The one-dimensional exponential model of [Li–H–H]³⁺

Two electrons on a continuous line repel by w(r) = exp(−r/3), in atomic units. Fixed nuclei of charges 3, 1 and 1 at x = −3, 0 and 3 attract each with v(x) = −3 exp(−|x + 3|/3) − exp(−|x|/3) − exp(−|x − 3|/3). E is the lowest singlet, and E′ the lowest triplet. Nuclear repulsion is not included.

Bounds, including those on v, orbital energies and Onsager's cost, are rounded outwards (lower ones down, upper ones up). Gaps and the percentage recovered come from the printed numbers.

Cutting the line at ±10 with Neumann conditions can only lower E, and v ≥ −0.340 outside. With one or two electrons out there, their repulsion dropped and the rest bounded as below, the energy is at least −2.816 − 0.340 = −3.156 or −2 × 0.340 = −0.680. So a lower bound for |x| < 10 holds on the whole line, up to −3.156.

At the nuclei, v(−3) = −3 − exp(−1) − exp(−2) = −3.503, v(0) = −3 exp(−1) − 1 − exp(−1) = −2.472 and v(3) = −3 exp(−2) − exp(−1) − 1 = −1.774. Inside the cuts, orbitals 1 to 5 have energies of at least −2.816, −2.202, −1.788, −1.482, −1.192. Dropping w gives E ≥ −2 × 2.816 = −5.632.

Onsager: w is positive definite, so the two electrons with countercharges 1.3, 0.5 and 0 at −3, 0 and 3 have energy ≥ 0, self-terms included. In place of their repulsion, v becomes −1.7 exp(−|x + 3|/3) − 0.5 exp(−|x|/3) − exp(−|x − 3|/3), at a cost of ½(2 + 1.3² + 0.5² + 0²)w(0) + 0.65w(3) ≤ 2.210. The new levels inside the cuts give E ≥ −2 × 1.576 − 2.210 = −5.362, recovering 37% of w's effect (about 0.726).

A preliminary trial state gives E ≤ −4.9. Bazley's inequality w ≥ P[P(w + c)⁻¹P]⁻¹P − c holds for any projection P and shift c > 0. If P keeps the orbital products with energy under the cutoff −4.9 + c, all others stay at or above −4.9, and a finite matrix gives the bound. For the orbitals (1,1) alone, ⟨w⟩ ≈ 0.751 would become 1/0.8150 − 0.5 ≈ 0.727 at c = 0.5. The cutoff −4.4 keeps (1,1), (1,2), (1,3) and (2,2), where 1/(w + 0.5) ≈ [[0.815, −0.047, −0.047, −0.057], [−0.047, 0.935, 0.143, 0.080], [−0.047, 0.143, 1.067, 0.087], [−0.057, 0.080, 0.087, 0.954]]. From unrounded entries and orbital energies, H becomes [[−4.894, 0.050, 0.043, 0.066], [0.050, −4.418, −0.138, −0.076], [0.043, −0.138, −4.139, −0.074], [0.066, −0.076, −0.074, −3.838]], which gives −4.910. The best trial state's main configurations in the first eight orbitals have these uncertified weights.
orbitals | energy | in that matrix's lowest state | in the best trial state
(1,1) | −2 × 2.816 = −5.632 | 0.9685 | 0.9616
(1,2) | −2.816 − 2.202 = −5.018 | 0.0183 | 0.0201
(1,3) | −2.816 − 1.788 = −4.604 | 0.0074 | 0.0081
(2,2) | −2 × 2.202 = −4.404 | 0.0058 | 0.0062
(1,4) | −2.816 − 1.482 = −4.298 | left out | 0.0020
(2,3) | −2.202 − 1.788 = −3.990 | left out | 0.0010
(1,5) | −2.816 − 1.192 = −4.008 | left out | 0.0003
all others | – | under 0.0005 | 0.0007

Rayleigh–Ritz with walls at ±10 gives upper bounds, and gaps are relative to w's effect, 0.726.
c | cutoff | Neumann states | lower | upper | gap | time
0.5 | −4.4 | 4 | −4.9094 | −4.9000 | 1.3% | 30 ms
1.5 | −3.4 | 11 | −4.9065 | −4.9047 | 0.25% | 40 ms
3 | −1.9 | 40 | −4.90594 | −4.90550 | 0.061% | 30 ms
5 | 0.1 | 105 | −4.90583 | −4.90567 | 0.022% | 40 ms
10 | 5.1 | 273 | −4.905779 | −4.905746 | 0.0045% | 90 ms
30 | 25.1 | 931 | −4.9057685 | −4.9057636 | 0.00067% | 0.92 s
With fewer states, Neumann cuts at ±4 give −5.134 inside but only −5.458 outside, and walls there give −4.627. Neumann cuts at ±6 give −4.908 inside and −4.105 outside, and walls there give −4.903. Altogether −4.9057685 ≤ E ≤ −4.9057636.

The same method encloses the other state.
state | bound without w (inside the cuts) | main orbitals and weight | lower | upper | minus E
lowest triplet | −5.018 | (1,2), 94% | −4.572047 | −4.572031 | [0.3337166, 0.3337375]

Moving the three nuclei gives:
spacings | nuclear repulsion | that plus E | E′ − E
2, 2 | 4w(2) + 3w(4) = 2.8445 | [−2.69152, −2.69150] | [0.40164, 0.40167]
2.5, 2.5 | 4w(2.5) + 3w(5) = 2.3050 | [−2.88238, −2.88236] | [0.35158, 0.35161]
3, 3 | 4w(3) + 3w(6) = 1.87752361 | [−3.0282449, −3.0282399] | [0.3337166, 0.3337375]
3.5, 3.5 | 4w(3.5) + 3w(7) = 1.5365 | [−3.14637, −3.14635] | [0.34063, 0.34067]
4.5, 4.5 | 4w(4.5) + 3w(9) = 1.0419 | [−3.32982, −3.32977] | [0.40071, 0.40077]
The total falls at each step outwards.